Relaxation rate of a birth–death process with cooperative self-activation

A count n = 0, 1, 2, … rises by one at rate b(n) = 16 + n²/(n² + 36) (inflow + cooperative self-activation) and falls by one at rate d(n) = 0.1n(n + 3) + min(n, 3) (recombination with an excess partner + service). Bound the generator's gap Δ, with no cut-off on n.

Bounds are rounded outwards (lower ones down, upper ones up), and the constant B in Hardy's inequality is rounded up. Percentages come from the printed bounds.

For any observable f, the differences f(n+1) − f(n) decay under a tridiagonal matrix whose row n is −d(n), a(n) = b(n) + d(n+1), −b(n+1). Constants drop out, so its lowest level is Δ. A positive trial vector with successive ratios v(n) gives Chen's Barta-type bound Δ ≥ inf κ(n), κ = a(n) − d(n)/v(n−1) − b(n+1)v(n).
With v = 1, κ = (n⁵ + 4n⁴ + 77n³ + 218n² + 1116n + 2484)/[5(n² + 36)(n² + 2n + 37)] for n ≥ 3, and runs 1.37, 113/74, 1.7, 58/65, 1.10, 1.31, …. Its least value is at n = 3, so Δ ≥ 58/65.

From π(n+1)/π(n) = b(n)/d(n+1), the equilibrium π runs 0.000019, 0.00022, 0.0012, 0.0040, 0.0111, 0.0260, 0.0507, 0.0837, 0.1176, 0.1418, 0.1479, 0.1345, 0.1074, 0.0758, 0.0476, 0.0267, 0.0135, 0.0062, 0.0025, …, with median 10. Hardy's inequality gives Δ ≥ 1/(4B), where B is the largest product of a tail's probability and the resistance Σ1/(πb) between it and the median. From the unrounded π, the largest on each side are 0.177 × 1.65 for n ≤ 7 and 0.174 × 1.40 for n ≥ 13. So Δ ≥ 1/(4 × 0.293) ≥ 0.853.

To force κ ≥ x, take p(n) = b(n+1)v(n) from the pivots p(n) = a(n) − x − b(n)d(n)/p(n−1). Long values of b, d and a are shown to five digits, but used unrounded:
n | b | d | a | p at x = 2.22, rounded down | at 2.23, up
0 | 16 | 0 | 17.4 | 15.18 | 15.17
1 | 593/37 | 1.4 | 704/37 | 15.328 | 15.318
2 | 16.1 | 3 | 20.9 | 15.528 | 15.517
3 | 16.2 | 4.8 | 22 | 14.772 | 14.759
4 | 212/13 | 5.8 | 303/13 | 14.684 | 14.67
5 | 1001/61 | 7 | 7567/305 | 14.767 | 14.75
6 | 16.5 | 8.4 | 26.5 | 14.894 | 14.874
7 | 1409/85 | 10 | 2412/85 | 15.026 | 15.002
8 | 16.64 | 11.8 | 30.44 | 15.152 | 15.122
9 | 217/13 | 13.8 | 425/13 | 15.269 | 15.23
10 | 569/34 | 16 | 5973/170 | 15.378 | 15.324
11 | 2633/157 | 18.4 | 5930/157 | 15.484 | 15.404
12 | 16.8 | 21 | 40.6 | 15.595 | 15.467
13 | 3449/205 | 23.8 | 8943/205 | 15.728 | 15.506
14 | 977/58 | 26.8 | 2717/58 | 15.921 | 15.501
15 | 489/29 | 30 | 7288/145 | 16.268 | 15.398
16 | 1232/73 | 33.4 | 3933/73 | 17.006 | 15.04
17 | 5489/325 | 37 | 57.689 | – | 13.91
18 | 16.9 | 40.8 | 61.7 | – | 9.9
19 | 6713/397 | 44.8 | 65.909 | – | −12.839
As p(16) ≥ b(17), continue with v = 1. Then κ(17 + j) − 2.22 ≥ (10j⁵ + 779j⁴ + 24620j³ + 390211j² + 3057660j + 9180000)/[50(j² + 36j + 360)(j² + 34j + 325)] ≥ 0, so Δ ≥ 2.22. The pivot −12.839 shows that a finite block has a level at or below 2.23, so Δ ≤ 2.23.

The same two tests, with x optimized:
pivots kept | tail v | Δ ≥ | Δ ≤ | width over the best upper bound | seconds
3 | 1 | 0.892 | 10.9 | 449% | 0.2
7 | 1 | 1.38 | 5.21 | 172% | 0.2
10 | 1 | 1.83 | 3.54 | 77% | 0.2
14 | 1 | 2.168 | 2.49 | 14% | 0.2
17 | 1 | 2.2210 | 2.264 | 1.9% | 0.2
21 | 1 | 2.22645 | 2.22724 | 0.035% | 0.2
24 | 1 | 2.22652 | 2.22654 | <0.001% | 0.2

So 2.22652 ≤ Δ ≤ 2.22654, a width of under 0.001% of the upper bound. Hardy reaches 38% of that bound, and v = 1 reaches 40%. The test function n has ⟨b⟩/Var n ≈ 16.7/7.28, about 1.03 times that bound (uncertified).